Handy–Bessis bounds for a superconducting island with Josephson energy −5 cos φ − 1.6 cos 2φ − 1.2 cos 4φ

A superconducting island has H = 4n² + V in units of its charging energy e²/2C, with V = −5 cos φ − 1.6 cos 2φ − 1.2 cos 4φ. The phase φ has period 2π, and n = −i d/dφ counts Cooper pairs, with no cut-off. V has a local minimum of −7.80 at φ = 0; a local minimum of 2.20 at φ = π; local maxima of 4.74 at φ ≈ ±2.37. Bound the lowest level, E₀.

Bounds, including derived ones, are rounded outwards (lower ones down, upper ones up). Widths come from the printed numbers.

The lowest state has no node, so cₜ = ∫ψ cos tφ dφ are the moments of a positive measure. For a test function h, (H − E)h = R with
  R = −4h″ + (−5 cos φ − 1.6 cos 2φ − 1.2 cos 4φ − E)h.
At E = E₀, ∫Rψ dφ = 0. Taking h = cos tφ gives
  −0.6cₜ₊₄ − 0.8cₜ₊₂ − 2.5cₜ₊₁ + [4t² − E]cₜ − 2.5cₜ₋₁ − 0.8cₜ₋₂ − 0.6cₜ₋₄ = 0
With c₀ = 1, in terms of E, c₁, c₂ and c₃,
  c₄ = (−5E − 25c₁ − 8c₂)/6
  c₅ = (−25 + 32c₁ − 10Ec₁ − 25c₂ − 14c₃)/6
  c₆ = (−24 + 20E + 25c₁ + 494c₂ − 30Ec₂ − 75c₃)/18
  c₇ = (200 + 125E + 285c₁ + 80Ec₁ + 250c₂ + 2272c₃ − 60Ec₃)/36
  c₈ = (1959 − 9760E + 150E² − 50600c₁ + 1500Ec₁ − 17581c₂ + 480Ec₂ + 1200c₃)/108

Their Toeplitz matrix must be positive. Where that fails, some h has R > 0, which the integral above forbids at E₀. At E = −3.2,
  h = 32 + 24 cos φ + 7 cos 2φ + cos 3φ + cos 4φ
  h″ = −24 cos φ − 28 cos 2φ − 9 cos 3φ − 16 cos 4φ
  R = 36.2 − 25.3 cos φ + 15.7 cos 2φ − 14.4 cos 3φ + 20.7 cos 4φ − 17.7 cos 5φ − 5 cos 6φ − 0.6 cos 7φ − 0.6 cos 8φ
R is positive, with minimum 5.9 at φ ≈ ±1.05. As h > 0 too, the local energy E + R/h exceeds E, and E₀ > −3.2 (Barta).
At E = −2.67,
  h = 780 + 750 cos φ + 180 cos 2φ + 40 cos 3φ + 18 cos 4φ + 5 cos 5φ + cos 6φ
  h″ = −750 cos φ − 720 cos 2φ − 360 cos 3φ − 288 cos 4φ − 125 cos 5φ − 36 cos 6φ
  R = 52.8 − 6.5 cos φ + 14.6 cos 2φ − 2.2 cos 3φ + 6.76 cos 4φ − 16.15 cos 5φ + 11.77 cos 6φ − 30.5 cos 7φ − 11.6 cos 8φ − 3 cos 9φ − 0.6 cos 10φ
R is positive, with minimum 14 at φ ≈ ±0.857. Also h > 0, so E₀ > −2.67.
At E = −2,
  h = −40 − 45 cos φ − 10 cos 2φ − 2 cos 3φ − cos 4φ
  h″ = 45 cos φ + 40 cos 2φ + 18 cos 3φ + 16 cos 4φ
  R = 41.1 − 6.2 cos φ + 8.3 cos 2φ + 14.5 cos 3φ − 5 cos 4φ + 31.1 cos 5φ + 6.8 cos 6φ + 1.2 cos 7φ + 0.6 cos 8φ
R is positive, with minimum 1.4 at φ ≈ ±0.634. Here h < 0, so the local energy E + R/h is below E, and E₀ < −2.
At E = −2.58,
  h = −734 − 734 cos φ − 170 cos 2φ − 40 cos 3φ − 17 cos 4φ − 5 cos 5φ − cos 6φ
  h″ = 734 cos φ + 680 cos 2φ + 360 cos 3φ + 272 cos 4φ + 125 cos 5φ + 36 cos 6φ
  R = 87.48 − 88.52 cos φ + 67 cos 2φ − 44.1 cos 3φ − 1.76 cos 4φ + 4.5 cos 5φ − 18.48 cos 6φ + 30.5 cos 7φ + 11 cos 8φ + 3 cos 9φ + 0.6 cos 10φ
R is positive, with minimum 4.3 at φ ≈ ±0.363. Here h < 0, so the local energy E + R/h is below E, and E₀ < −2.58.
The table has the best bounds found as more moments are used, each with an exactly checked h. Diagonalization guides the search for E. The interval's width is relative to the first excitation energy, E₁ − E₀ ≈ 6.90.

moments up to | largest parity block | E₀ | width | seconds
harmonic 4 | 3 | [−7.9, 4.8] | 1.8 | 0.03
harmonic 6 | 4 | [−4.5, −0.6] | 0.57 | 0.03
harmonic 8 | 5 | [−3.04, −2.1] | 0.14 | 0.03
harmonic 10 | 6 | [−2.656, −2.596] | 0.0087 | 0.04
harmonic 12 | 7 | [−2.6287, −2.6233] | 7.8×10⁻⁴ | 0.05
harmonic 14 | 8 | [−2.62610, −2.62591] | 2.8×10⁻⁵ | 0.06
harmonic 16 | 9 | [−2.6260082, −2.6259982] | 1.4×10⁻⁶ | 0.07
harmonic 20 | 11 | [−2.62600320, −2.62600318] | 2.9×10⁻⁹ | 0.1

Perturbation theory about the free island multiplies its lowest state by 1 + h₁ + h₂ + …, with
  h₁ = (200 cos φ + 16 cos 2φ + 3 cos 4φ)/160
  h₂ = (576000 cos φ + 368640 cos 2φ + 104800 cos 3φ + 2304 cos 4φ + 14688 cos 5φ + 960 cos 6φ + 81 cos 8φ)/1843200
Its partial sums, of the terms as rounded, compare with the best bounds on E₀ as follows.

order | energy term | sum | (sum − nearer bound)/(E₁ − E₀)
0 and 1 | 0 | 0 | 0.38
2 | −3.21625 | −3.21625 | −0.086
3 | −0.942 | −4.15825 | −0.22
4 | ≈ 1.95259 | −2.20566 | 0.061
5 | ≈ 1.79861 | −0.40705 | 0.32
6 | ≈ −2.22052 | −2.62757 | −2.3×10⁻⁴

Let E* be the lowest level for V = −2.5 cos φ − 1.6 cos 2φ − 1.2 cos 4φ. With test functions h,
  R = −4h″ + (−2.5 cos φ − 1.6 cos 2φ − 1.2 cos 4φ − E)h
  −0.6cₜ₊₄ − 0.8cₜ₊₂ − 1.25cₜ₊₁ + [4t² − E]cₜ − 1.25cₜ₋₁ − 0.8cₜ₋₂ − 0.6cₜ₋₄ = 0
  c₄ = (−10E − 25c₁ − 16c₂)/12
  c₅ = (−25 + 64c₁ − 20Ec₁ − 25c₂ − 28c₃)/12
  c₆ = (−48 + 40E + 25c₁ + 988c₂ − 60Ec₂ − 75c₃)/36
At E = −0.99,
  h = 1326 + 867 cos φ + 200 cos 2φ + 40 cos 3φ + 28 cos 4φ + 6 cos 5φ + cos 6φ
  h″ = −867 cos φ − 800 cos 2φ − 360 cos 3φ − 448 cos 4φ − 150 cos 5φ − 36 cos 6φ
  R = 52.19 + 8.13 cos φ − 0.35 cos 2φ − 24 cos 3φ + 10.22 cos 4φ + 17.49 cos 5φ − 4.91 cos 6φ − 30.05 cos 7φ − 17.6 cos 8φ − 3.6 cos 9φ − 0.6 cos 10φ
R is positive, with minimum 3.4 at φ ≈ ±1.83. Also h > 0, so E* > −0.99.
At E = −0.92,
  h = −1320 − 880 cos φ − 200 cos 2φ − 42 cos 3φ − 28 cos 4φ − 6 cos 5φ − cos 6φ
  h″ = 880 cos φ + 800 cos 2φ + 378 cos 3φ + 448 cos 4φ + 150 cos 5φ + 36 cos 6φ
  R = 62.4 − 13.2 cos φ + 23.5 cos 2φ − 28.84 cos 3φ − 12.96 cos 4φ − 7.67 cos 5φ + 4.98 cos 6φ + 31.25 cos 7φ + 17.6 cos 8φ + 3.6 cos 9φ + 0.6 cos 10φ
R is positive, with minimum 4.5 at φ ≈ ±0.375. Here h < 0, so the local energy E + R/h is below E, and E* < −0.92.
Moments up to harmonic 20 put E* in [−0.95644238, −0.95644236], and E* − E₀ in [1.66956080, 1.66956084].